A rational local energy for a cosine potential between two walls

(a) A particle on 0 < θ < π, with ψ = 0 at both ends, has H = −d²/dθ² + V with V = −2 cos 2θ (ħ²/2m = 1). E₀ is its lowest energy. Bound E₀ by Barta's inequality, with a polynomial factor in the positive function, and by a trial state.
(b) As in (a), with V = −10 cos 2θ.
(c) As in (a), with V = −16 cos 2θ.

Bounds are rounded outwards (lower ones down, upper ones up). Gaps and percentages come from the rounded numbers as printed.

(a) Writing ψ = f(θ) sin θ turns H into −∇² + V on f, where ∇²f = f″ + 2f′ cot θ, with weight sin²θ, and V gains the constant 1. With c = cos θ ∈ [−1, 1] and the constant 1 included, V = 3 − 4c².

If f > 0 and U = Hf/f, the energy of any gf is ∫f²(g′² + Ug²) with the same weight, so E₀ ≥ inf U.

Take f = 1 + 3c²/4. Then
  f′ = −(3c/2) sin θ
  ∇²f = 3/2 − 6c²
  U = (−3c⁴ + 17c²/4 + 3/2)/(1 + 3c²/4)
  (3c² + 4)(U − 3/2) = 25c²/2 − 12c⁴ = c²(25/2 − 12c²) ≥ 0
so E₀ ≥ 3/2 = 1.5.

Take f = 1 + 17c²/30 + 7c⁴/60. Then
  f′ = (−7c³/15 − 17c/15) sin θ
  ∇²f = −14c⁴/5 − 47c²/15 + 17/15
  U = (−7c⁶/15 + 53c⁴/60 + 5c²/6 + 28/15)/(1 + 17c²/30 + 7c⁴/60)
  (7c⁴ + 34c² + 60)(U − 369/200) = −28c⁶ + 8017c⁴/200 − 1273c²/100 + 13/10 = (c² − 1/5)²(5777/200 − 28c²) + (723/5000 − 7c²/125) ≥ 0
so E₀ ≥ 369/200 = 1.845.

Upper bound. The mean energy of any trial state is at least E₀. Take f = 1 + 2c²/3, so that f′ = −(4c/3) sin θ. Averaging over the normalized measure, ⟨cⁿ⁺²⟩/⟨cⁿ⟩ = (n + 1)/(n + 4) and odd moments vanish, so ⟨c²⟩ = 1/4, ⟨c⁴⟩ = 1/8 and ⟨c⁶⟩ = 5/64. Then
  norm = ⟨4c⁴/9 + 4c²/3 + 1⟩ = 1/18 + 1/3 + 1 = 25/18
  kinetic = ⟨−16c⁴/9 + 16c²/9⟩ = −2/9 + 4/9 = 2/9
  potential = ⟨−16c⁶/9 − 4c⁴ + 3⟩ = −5/36 − 1/2 + 3 = 85/36
and E₀ ≤ (2/9 + 85/36)/(25/18) = 93/50 = 1.86.

A more flexible state does better. Take f = 1 + 9c²/16 + c⁴/8, so that f′ = (−c³/2 − 9c/8) sin θ. With ⟨c⁸⟩ = 7/128 and ⟨c¹⁰⟩ = 21/512 as well,
  norm = ⟨c⁸/64 + 9c⁶/64 + 145c⁴/256 + 9c²/8 + 1⟩ = 7/8192 + 45/4096 + 145/2048 + 9/32 + 1 = 11173/8192
  kinetic = ⟨−c⁸/4 − 7c⁶/8 − 9c⁴/64 + 81c²/64⟩ = −7/512 − 35/512 − 9/512 + 81/256 = 111/512
  potential = ⟨−c¹⁰/16 − 33c⁸/64 − 59c⁶/32 − 717c⁴/256 − 5c²/8 + 3⟩ = −21/8192 − 231/8192 − 295/2048 − 717/2048 − 5/32 + 3 = 4749/2048
and E₀ ≤ (111/512 + 4749/2048)/(11173/8192) = 20772/11173 < 1.859125.

So 1.845000 ≤ E₀ ≤ 1.859125, a gap of 0.37% of the zero-point energy (3.86). Numerically (uncertified) E₀ ≈ 1.8591081. On the same scale the lower bounds 1.500000 and 1.845000 miss it by 9.3% and 0.37%, and the upper bounds 1.860000 and 1.859125 by 0.023% and 0.00044%.

(b) With c = cos θ ∈ [−1, 1] and the constant 1 included, V = 11 − 20c².

Take f = 1 + 7c². Then
  f′ = −14c sin θ
  ∇²f = 14 − 56c²
  U = (−140c⁴ + 113c² − 3)/(1 + 7c²)
  (7c² + 1)(U + 15/4) = −140c⁴ + 557c²/4 + 3/4 = (1 − c²)(140c² + 3/4) ≥ 0
so E₀ ≥ −15/4 = −3.75.

Take f = 1 + 2c² + 7c⁴. Then
  f′ = (−28c³ − 4c) sin θ
  ∇²f = −168c⁴ + 68c² + 4
  U = (−140c⁶ + 205c⁴ − 66c² + 7)/(1 + 2c² + 7c⁴)
  (7c⁴ + 2c² + 1)(U − 1/3) = −140c⁶ + 608c⁴/3 − 200c²/3 + 20/3 = (c² − 1/5)²(853/6 − 140c²) + (9/2)(c² − 7/15)² ≥ 0
so E₀ ≥ 1/3 > 0.33.

Upper bound, from the last function. Averaging over the normalized measure, ⟨cⁿ⁺²⟩/⟨cⁿ⟩ = (n + 1)/(n + 4) and odd moments vanish, so ⟨c²⟩ = 1/4, ⟨c⁴⟩ = 1/8, ⟨c⁶⟩ = 5/64, ⟨c⁸⟩ = 7/128 and ⟨c¹⁰⟩ = 21/512. Then
  norm = ⟨49c⁸ + 28c⁶ + 18c⁴ + 4c² + 1⟩ = 343/128 + 35/16 + 9/4 + 1 + 1 = 1167/128
  kinetic = ⟨−784c⁸ + 560c⁶ + 208c⁴ + 16c²⟩ = −343/8 + 175/4 + 26 + 4 = 247/8
  potential = ⟨−980c¹⁰ − 21c⁸ − 52c⁶ + 118c⁴ + 24c² + 11⟩ = −5145/128 − 147/128 − 65/16 + 59/4 + 6 + 11 = −437/32
and E₀ ≤ (247/8 − 437/32)/(1167/128) = 2204/1167 < 1.89.

So 0.33 ≤ E₀ ≤ 1.89, a gap of 13% of the zero-point energy (11.9). Numerically (uncertified) E₀ ≈ 1.858. On the same scale the lower bounds −3.75 and 0.33 miss it by 47% and 13%, and the upper by 0.27%.

(c) With c = cos θ ∈ [−1, 1] and the constant 1 included, V = 17 − 32c².

Take f = 1 + 13c². Then
  f′ = −26c sin θ
  ∇²f = 26 − 104c²
  U = (−416c⁴ + 293c² − 9)/(1 + 13c²)
  (13c² + 1)(U + 66/7) = −416c⁴ + 2909c²/7 + 3/7 = (1 − c²)(416c² + 3/7) ≥ 0
so E₀ ≥ −66/7 > −9.5.

Take f = 1 − 2c² + 5c⁴. It is positive, as 5c⁴ − 2c² + 1 = (c² − 1)² + 4c⁴. Then
  f′ = (4c − 20c³) sin θ
  ∇²f = −120c⁴ + 76c² − 4
  U = (−160c⁶ + 269c⁴ − 142c² + 21)/(1 − 2c² + 5c⁴)
  (5c⁴ − 2c² + 1)(U + 13/4) = −160c⁶ + 1141c⁴/4 − 297c²/2 + 97/4 = (c² − 3/8)²(9808/61 − 160c²) + (1089/244)(c² − 20/33)² ≥ 0
so E₀ ≥ −13/4 > −3.3.

Upper bound, from the last function. Averaging over the normalized measure, ⟨cⁿ⁺²⟩/⟨cⁿ⟩ = (n + 1)/(n + 4) and odd moments vanish, so ⟨c²⟩ = 1/4, ⟨c⁴⟩ = 1/8, ⟨c⁶⟩ = 5/64, ⟨c⁸⟩ = 7/128 and ⟨c¹⁰⟩ = 21/512. Then
  norm = ⟨25c⁸ − 20c⁶ + 14c⁴ − 4c² + 1⟩ = 175/128 − 25/16 + 7/4 − 1 + 1 = 199/128
  kinetic = ⟨−400c⁸ + 560c⁶ − 176c⁴ + 16c²⟩ = −175/8 + 175/4 − 22 + 4 = 31/8
  potential = ⟨−800c¹⁰ + 1065c⁸ − 788c⁶ + 366c⁴ − 100c² + 17⟩ = −525/16 + 7455/128 − 985/16 + 183/4 − 25 + 17 = 207/128
and E₀ ≤ (31/8 + 207/128)/(199/128) = 703/199 < 3.6.

So −3.3 ≤ E₀ ≤ 3.6, a gap of 44% of the zero-point energy (15.6). Numerically (uncertified) E₀ ≈ −0.44. On the same scale the lower bounds −9.5 and −3.3 miss it by 58% and 18%, and the upper by 26%.